An angle-dependent inverse-square term in three dimensions

(a) In polar coordinates in three dimensions, let K = −∇² − 1/r + V(θ)/r² with V = 1 − cos θ (ħ²/2m = 1). Decide whether K is bounded below on states with L_z = 1, and if so enclose its lowest energy E₀ there.
(b) As in (a), with V = 1 − 4 cos θ.
(c) As in (a), with V = 1 − 10 cos θ.

Bounds are rounded outwards (lower ones down, upper ones up). Gaps and percentages come from the rounded numbers as printed.

(a) Let Λ be the lowest level with L_z = 1 of the angular operator H = L² + V. The radial problem has Λ/r², so by Hardy's inequality K is bounded below in this sector if Λ > −1/4, and not if Λ < −1/4. Writing ψ = f(θ) sin θ e^(iϕ) turns H into −Δ + V on f, where Δf = f″ + 3f′ cot θ, with weight sin³θ, and V gains the constant 2. With c = cos θ ∈ [−1, 1] and the constant 2 included, V = 3 − c.

For real W(θ), integrating ‖f′ + Wf‖² by parts gives H = A†A + U, with A = d/dθ + W and U = V + div W − W², where div W = W′ + 3W cot θ. As A†A ≥ 0, Λ ≥ inf U, and a number lies under U if the difference can be written with no negative term. With W = a sin θ, U = a²c² + (4a − 1)c + 3 − a², and inf U is largest near a = 0.246. For W = (1/4) sin θ,
  div W = c and W² = 1/16 − c²/16
  U = c²/16 + 47/16
  U − 47/16 = c²/16 ≥ 0
so Λ ≥ 47/16 = 2.9375.

Take f = 1 + c/4, so that f′ = −(1/4) sin θ. Averaging over the normalized measure, ⟨cⁿ⁺²⟩/⟨cⁿ⟩ = (n + 1)/(n + 5) and odd moments vanish, so ⟨c²⟩ = 1/5. Then
  norm = ⟨c²/16 + c/2 + 1⟩ = 1/80 + 1 = 81/80
  kinetic = ⟨−c²/16 + 1/16⟩ = −1/80 + 1/16 = 1/20
  potential = ⟨−c³/16 − 5c²/16 + c/2 + 3⟩ = −1/16 + 3 = 47/16
and Λ ≤ (1/20 + 47/16)/(81/80) = 239/81 < 2.950618.

So K is bounded below in this sector. Its Friedrichs extension has E₀ = −1/(1 + 2√(Λ + 1/4))², which increases with Λ: E₀ ≥ −1/(1 + 2√(51/16))² = −1/(1 + √51/2)² > −0.047867 and E₀ ≤ −1/(1 + 2√(1037/324))² < −0.047713.

So −0.047867 ≤ E₀ ≤ −0.047713, a gap of 0.32% of the binding energy. Numerically (uncertified) E₀ ≈ −0.0477165. On the same scale the lower bound misses it by 0.32%, and the upper by 0.0073%.

(b) With c = cos θ ∈ [−1, 1] and the constant 2 included, V = 3 − 4c.

With W = (bc + a) sin θ, U = b²c⁴ + 2abc³ + (a² − b² + 5b)c² + (−2ab + 4a − 4)c − a² − b + 3, and inf U is largest near a = 0.929 and b = −0.117. For W = (15/16 − c/8) sin θ,
  div W = −5c²/8 + 15c/4 + 1/8 and W² = −c⁴/64 + 15c³/64 − 221c²/256 − 15c/64 + 225/256
  U = c⁴/64 − 15c³/64 + 61c²/256 − c/64 + 575/256
  U − 449/200 = (c − 1/30)²[(1 − c)(209/960 − c/64) + 1/200] + (457/540000 − 7c/13500) ≥ 0
so Λ ≥ 449/200 = 2.245.

Take f = 1 + c + c²/3, so that f′ = (−2c/3 − 1) sin θ. Averaging over the normalized measure, ⟨cⁿ⁺²⟩/⟨cⁿ⟩ = (n + 1)/(n + 5) and odd moments vanish, so ⟨c²⟩ = 1/5 and ⟨c⁴⟩ = 3/35. Then
  norm = ⟨c⁴/9 + 2c³/3 + 5c²/3 + 2c + 1⟩ = 1/105 + 1/3 + 1 = 47/35
  kinetic = ⟨−4c⁴/9 − 4c³/3 − 5c²/9 + 4c/3 + 1⟩ = −4/105 − 1/9 + 1 = 268/315
  potential = ⟨−4c⁵/9 − 7c⁴/3 − 14c³/3 − 3c² + 2c + 3⟩ = −1/5 − 3/5 + 3 = 11/5
and Λ ≤ (268/315 + 11/5)/(47/35) = 961/423 < 2.27187.

So K is bounded below in this sector. Its Friedrichs extension has E₀ = −1/(1 + 2√(Λ + 1/4))², which increases with Λ: E₀ ≥ −1/(1 + 2√(499/200))² > −0.05781 and E₀ ≤ −1/(1 + 2√(4267/1692))² < −0.05734.

So −0.05781 ≤ E₀ ≤ −0.05734, a gap of 0.82% of the binding energy. Numerically (uncertified) E₀ ≈ −0.057376. On the same scale the lower bound misses it by 0.76%, and the upper by 0.063%.

(c) With c = cos θ ∈ [−1, 1] and the constant 2 included, V = 3 − 10c.

With W = a sin θ, U = a²c² + (4a − 10)c + 3 − a², and inf U is largest near a = 1.69. For W = (5/3) sin θ,
  div W = 20c/3 and W² = 25/9 − 25c²/9
  U = 25c²/9 − 10c/3 + 2/9
  U + 7/9 = 25c²/9 − 10c/3 + 1 = (25/9)(c − 3/5)² ≥ 0
so Λ ≥ −7/9 > −0.778.

Take f = 1 + 5c/2 + 2c², so that f′ = (−4c − 5/2) sin θ. Averaging over the normalized measure, ⟨cⁿ⁺²⟩/⟨cⁿ⟩ = (n + 1)/(n + 5) and odd moments vanish, so ⟨c²⟩ = 1/5 and ⟨c⁴⟩ = 3/35. Then
  norm = ⟨4c⁴ + 10c³ + 41c²/4 + 5c + 1⟩ = 12/35 + 41/20 + 1 = 95/28
  kinetic = ⟨−16c⁴ − 20c³ + 39c²/4 + 20c + 25/4⟩ = −48/35 + 39/20 + 25/4 = 239/35
  potential = ⟨−40c⁵ − 88c⁴ − 145c³/2 − 77c²/4 + 5c + 3⟩ = −264/35 − 77/20 + 3 = −235/28
and Λ ≤ (239/35 − 235/28)/(95/28) = −219/475 < −0.461.

So −0.778 ≤ Λ ≤ −0.461, a gap of 116% of Λ's distance from the Hardy limit (0.273). Numerically (uncertified) Λ ≈ −0.5234. On the same scale the lower bound misses it by 93%, and the upper by 23%. As Λ < −1/4, K is unbounded below: shrinking a state sends its energy to −∞.